Three protons and four neutrons in the 0d5/2 shell with a delta force: bounds on the lowest I = 11/2, T = 1/2 level

Three protons and four neutrons occupy one j = 5/2 orbit, a finite basis of 12 states, as in the simplest model of ²³Na on a ¹⁶O core. In MeV,
H = −2 n₀ − 2.17 n₁ − 0.46 n₂ − 1.22 n₃ − 0.19 n₄ − 1.9 n₅,
where n_J counts the pairs of angular momentum J = 0, …, 5 (isospin 1 for even J, 0 for odd). The pair energies are those of an attractive contact force whose spin-triplet strength is 2 times its singlet strength, scaled and rounded. Bound E, the lowest of the three levels with total spin I = 11/2 and isospin T = 1/2.

Bounds are rounded outwards (lower ones down, upper ones up), and the certificate's collected terms down. Gaps and percentages come from the printed numbers.

⟨H⟩ depends only on the mean n_J ≥ 0, so minimizing it under any conditions that every state obeys bounds E from below. There are 7·6/2 = 21 pairs, so E ≥ 21·(−2.17) = −45.57. Written as a sum over pairs, T² fixes Y = n₀ + n₂ + n₄ at T(T + 1)/2 + 3·7·5/8 = 27/2. Likewise I² fixes X = 2 n₁ + 6 n₂ + 12 n₃ + 20 n₄ + 30 n₅ at I(I + 1) + 7·5·j(j + 1) = 143/4 + 1225/4 = 342. These sum rules give −30.67, at n₀ = 153/20, n₄ = 117/20 and n₅ = 15/2.

The square of the rank-k multipole operator (k = 2, …, 5) can't be negative. Recoupled into pairs, it is G_k = 7 + 2 Σ R_k(J) n_J ≥ 0, with R_k(J) = −6(−1)^J{5/2 5/2 J; 5/2 5/2 k} (a 6j symbol). The isovector one (k ≥ 1) is G′_k = 21 + 2 (Σ_(J even) − 3 Σ_(J odd)) R_k(J) n_J ≥ 0. The five holes form pairs too. In a channel of w = 2J + 1 (singlet) or 3(2J + 1) (triplet) states, reordering the operators counts h_J = n_J + w(1 − 2·7/12) ≥ 0 of them, so n₀ ≥ 1/2, n₁ ≥ 1/2, n₂ ≥ 5/2, n₃ ≥ 7/6, n₄ ≥ 9/2 and n₅ ≥ 11/6. The SO(5) quasi-spin Casimir gives n₀ = [(7 − v)(11 − v)/4 + t(t + 1) − 3/4]/6 at seniority v and reduced isospin t. State counting allows (v, t) = (3, 1/2) and (5, 1/2), with n₀ = 4/3 and 1/2, so n₀ ≤ 4/3.

Of these 16 inequalities the minimum violates eight. Each step imposes the violated one that raises the bound most. Only the closest runners-up are named, and bounds come from the unrounded minima.
1. Imposing n₀ ≤ 4/3 gives E ≥ −21.67, at n₀ = 4/3, n₂ = 379/42, n₄ = 22/7 and n₅ = 15/2. In its place, G₃ (which was −12) would give −25.96, G₅ (which was −8.5) would give −26.01 and G′₁ (which was −25) would give −26.29.
2. Imposing n₃ ≥ 7/6 gives E ≥ −20.47, at n₀ = 4/3, n₂ = 158/21, n₃ = 7/6, n₄ = 65/14 and n₅ = 19/3. In its place, G′₁ (which was −25) would give −21.15, G₅ (which was −2.2) would give −21.45 and n₄ ≥ 9/2 would give −21.49.
3. G′₁ = 21 − (70 n₀ − 186 n₁ + 46 n₂ − 66 n₃ − 10 n₄ + 150 n₅)/35 is −15.2 there. Imposing G′₁ ≥ 0 gives E ≥ −20.15, at n₀ = 4/3, n₁ ≈ 1.19, n₂ ≈ 5.15, n₃ = 7/6, n₄ ≈ 7.01 and n₅ ≈ 5.15. In its place, n₁ ≥ 1/2 would give −20.34.
Now all 16 hold. For a certificate, subtract the conditions with rounded multipliers, collect terms, and give all 21 pairs the lowest coefficient:
H ≥ H − 1.424 (4/3 − n₀) − 0.8536 h₃ − 0.02109 G′₁ − 1.782 (Y − 27/2) − 0.01688 (X − 342)
≥ 28.4842 − 2.3159 n₀ − 2.3159 n₁ − 2.3156 n₂ − 2.3160 n₃ − 2.3157 n₄ − 2.3161 n₅
≥ 28.4842 − 21·2.3161 ≥ −20.16. The unrounded certificate, which isn't printed, proves the stronger −20.15.
Leaving out one group at a time, the linear program falls to −21.59 without seniority, to −20.87 without the hole pairs and to −20.34 without the G′_k, and can spare the even-rank G_k or the odd-rank G_k.

Trial states in this sector bound E from above. One of greatest G₂, with n_J ≈ 1.11, 1.23, 4.39, 1.93, 8.00, 4.33, gives E ≤ −19.02. The best I = 11/2, T = 1/2 vector in 9 determinants (10 ms), with n_J ≈ 1.22, 1.18, 4.20, 2.04, 8.08, 4.28, gives E ≤ −19.08. The best vector's excess of 1.08 MeV over −20.16 comes from the certificate's terms (multiplier times value in the unrounded state), led by 0.8536·0.878 for h₃ (69%), 1.424·0.111 for (4/3 − n₀) (15%) and 0.02109·7.15 for G′₁ (14%). The other 2% is rounding and smaller terms.

For O of the form a†a†a† (T1) or a†a†a (T2), the three-body terms of O†O + OO† ≥ 0 cancel, which leaves 25 matrix conditions on the n_J, of size ≤ 6. Step 3 violates six, above all T2 at rank 3/2 and isospin 3/2. That one implies 10 n₀ + 89 n₁ + 4 n₂ + 116 n₃ + 44 n₄ − 135 n₅ ≥ 0, where step 3 has −112, and this cut alone gives −20.05. With all 25, a minimum (uncertified) has n_J ≈ 1.33, 1.34, 4.47, 1.45, 7.70, 4.70.
conditions | E ≥ | gap | time
sum rules | −30.67 | 585% | <1 ms
linear program | −20.15 | 54% | 2 ms
+ T1 | −20.15 | 54% | 10 ms
+ T2 | −19.81 | 37% | 30 ms
Gaps to the upper bound are shares of the 1.98 MeV spread of the pair energies. So −19.81 ≤ E ≤ −19.08 MeV, with the lower bound from the T2 row, whose own certificate isn't printed.

For 7 nucleons and I = 11/2, each isospin has its own value of Y, and so its own two lower bounds and upper bound:
T | levels | linear program | + T1, T2 | E ≤
1/2 | 3 | −20.15 | −19.81 | −19.08
3/2 | 1 | −16.77 | −16.59 | −16.17
This proves that T = 1/2 lies lowest, by at least 2.49 MeV.